A particle in a polyomino of 22 squares

· · A B C D ·
E F G H I J K
L M N O P Q ·
R S T U V · ·

A to V are unit squares. Bound the lowest eigenvalue λ of the continuum −∇² in the lettered region, with ψ = 0 on its walls. Is the five-point finite-difference eigenvalue a bound here?

Bounds are rounded outwards (lower ones down, upper ones up). Gaps and percentages come from the printed bounds.

Enlarging the region lowers λ, so the enclosing 7×4 box gives λ ≥ π²(1/49 + 1/16) ≥ 0.8182. Rounding it into a disc of the same area 22 also lowers it (Faber–Krahn), so λ ≥ 2.4048²π/22 ≥ 0.8258. Along a wall-to-wall chord of length ℓ, the kinetic energy is at least π²/ℓ² per unit probability. Summed over the axis-parallel chords through a point, 1/ℓ² is 1/49 + 1/16 = 65/784 in G, H and I; 1/36 + 1/16 = 13/144 in N, O and P; 1/25 + 1/16 = 41/400 in T, U and V; 1/16 + 1/16 = 1/8 in A, B and C; 1/49 + 1/9 = 58/441 in E, F and J; 1/36 + 1/9 = 5/36 in L, M and Q; and no less in D, K, R and S. So λ ≥ 65π²/784 ≥ 0.8182.

The inscribed 5×3 rectangle EFGHILMNOPRSTUV gives λ ≤ 34π²/225 ≤ 1.492. A better trial state mixes the normalized ground states of four rectangles, each extended by zero: u₁ on EFGHILMNOPRSTUV (5×3, level 1.492), u₂ on ABCDGHIJNOPQ (4×3, level 1.714), u₃ on ABCGHINOPTUV (3×4, level 1.714) and u₄ on EFGHIJLMNOPQ (6×2, level 2.742). Where they overlap, (∫uᵢuⱼ, ∫∇uᵢ·∇uⱼ) is (0.371, 0.0641) for u₁u₂; (0.652, 0.661) for u₁u₃; (0.771, 1.05) for u₁u₄; (0.794, 0.980) for u₂u₃; (0.657, 0.900) for u₂u₄; (0.696, 0.620) for u₃u₄. These are rounded to the safe side, and ψ = 10u₁ + 7u₂ + u₃ − u₄ has ∫ψ² ≥ 201.086 and ∫|∇ψ|² ≤ 238.716, so λ ≤ 1.188.

Hersch's method gives each shared edge its own number p, and adds p∫ψ² over that edge to the energy on one side and −p∫ψ² on the other, which changes nothing in total. Each square then separates into intervals with these Robin coefficients at their ends (∞ at walls), and λ is at least the lowest square's level. The table gives each interval's two coefficients and its ground state, with rounded constants and coordinates measured within the square, and adds up the exact levels, each rounded down.

square | x ends: ground state | y ends: ground state | level ≥
A | (∞, −0.27): sin(1.38x) | (−1.27, ∞): sinh(0.925(1−y)) | 1.896 − 0.856 = 1.040
B | (0.27, 0.19): cos(0.664x − 0.39) | (−0.79, ∞): sin(0.777(1−y)) | 0.441 + 0.604 = 1.045
C | (−0.19, 0.71): cos(0.572x + 0.32) | (−0.75, ∞): sin(0.845(1−y)) | 0.327 + 0.713 = 1.040
D | (−0.71, ∞): sin(0.906(1−x)) | (−0.92, ∞): sin(0.486(1−y)) | 0.821 + 0.236 = 1.057
E | (∞, −1.03): sinh(0.301x) | (−0.59, ∞): sin(1.06(1−y)) | −0.091 + 1.133 = 1.042
F | (1.03, −0.88): sinh(0.850x + 1.2) | (−0.33, ∞): sin(1.33(1−y)) | −0.722 + 1.761 = 1.039
G | (0.88, −0.22): cos(0.617x − 0.96) | (−0.16, 1.27): sin(0.809(1−y) + 0.57) | 0.380 + 0.653 = 1.033
H | (0.22, 0.23): cos(0.658x − 0.32) | (−0.01, 0.79): cos(0.779y + 0.013) | 0.433 + 0.607 = 1.040
I | (−0.23, 0.78): cos(0.559x + 0.39) | (0.11, 0.75): cos(0.851y − 0.13) | 0.312 + 0.724 = 1.036
J | (−0.78, 2.98): sinh(0.268(1−x) + 0.090) | (0.37, 0.92): cos(1.05y − 0.34) | −0.072 + 1.112 = 1.040
K | (−2.98, ∞): sinh(2.96(1−x)) | (∞, ∞): sin(πy) | −8.787 + 9.869 = 1.082
L | (∞, −1.03): sinh(0.301x) | (0.66, 0.59): cos(1.06y − 0.56) | −0.091 + 1.129 = 1.038
M | (1.03, −0.44): sin(0.338x + 0.32) | (0.7, 0.33): cos(0.961y − 0.63) | 0.114 + 0.922 = 1.036
N | (0.44, −0.1): cos(0.515x − 0.71) | (0.73, 0.16): cos(0.876y − 0.69) | 0.265 + 0.766 = 1.031
O | (0.1, 0.34): cos(0.642x − 0.15) | (0.78, 0.01): cos(0.791y − 0.78) | 0.411 + 0.625 = 1.036
P | (−0.34, 1.2): sin(0.591(1−x) + 0.46) | (1.18, −0.11): cos(0.827y − 0.96) | 0.349 + 0.684 = 1.033
Q | (−1.2, ∞): sinh(0.790(1−x)) | (∞, −0.37): sin(1.29y) | −0.625 + 1.668 = 1.043
R | (∞, −0.97): sin(0.299x) | (∞, −0.66): sin(0.976y) | 0.089 + 0.953 = 1.042
S | (0.97, −0.38): sin(0.430x + 0.42) | (∞, −0.7): sin(0.921y) | 0.184 + 0.847 = 1.031
T | (0.38, −0.05): cos(0.529x − 0.62) | (∞, −0.73): sin(0.876y) | 0.279 + 0.767 = 1.046
U | (0.05, 0.4): cos(0.638x − 0.078) | (∞, −0.78): sin(0.795y) | 0.407 + 0.631 = 1.038
V | (−0.4, ∞): sin(1.26(1−x)) | (∞, −1.18): sinh(0.748y) | 1.598 − 0.560 = 1.038

Hence λ ≥ 1.031, set by N and S. Subdividing tightens this. Each row below uses the optimal p on its grid for the lower bound, and Rayleigh–Ritz with piecewise biquadratic functions for the upper one. Graded parts grow as 1:3:5:… from both ends.

parts per side | numbers p | functions | lower | upper | gap/upper | time
1 | 33 | 67 | 1.037 | 1.085 | 4.4% | 20 ms
2 equal | 154 | 309 | 1.055 | 1.080 | 2.3% | 40 ms
4 equal | 660 | 1321 | 1.066 | 1.078 | 1.1% | 0.1 s
8 equal | 2728 | 5457 | 1.0723 | 1.0771 | 0.45% | 0.5 s
8 graded | 2728 | 5457 | 1.0741 | 1.0768 | 0.25% | 0.5 s
16 graded | 11088 | 22177 | 1.07589 | 1.07664 | 0.070% | 2.8 s

The certificate's 1.031 closes 82% of the gap between Faber–Krahn's 0.8258 and the upper bound 1.07664.

On a box, the five-point Laplacian always underestimates λ. On this region it gives, in floating point:

spacing | inner points | eigenvalue | verdict
1/2 | 67 | 1.09512 | too high
1/3 | 166 | 1.08957 | too high
1/4 | 309 | 1.08624 | too high
1/6 | 727 | 1.08272 | too high
1/8 | 1321 | 1.08096 | too high
1/12 | 3037 | 1.07927 | too high
1/16 | 5457 | 1.07847 | too high
1/24 | 12409 | 1.07773 | too high

So it is not a lower bound here.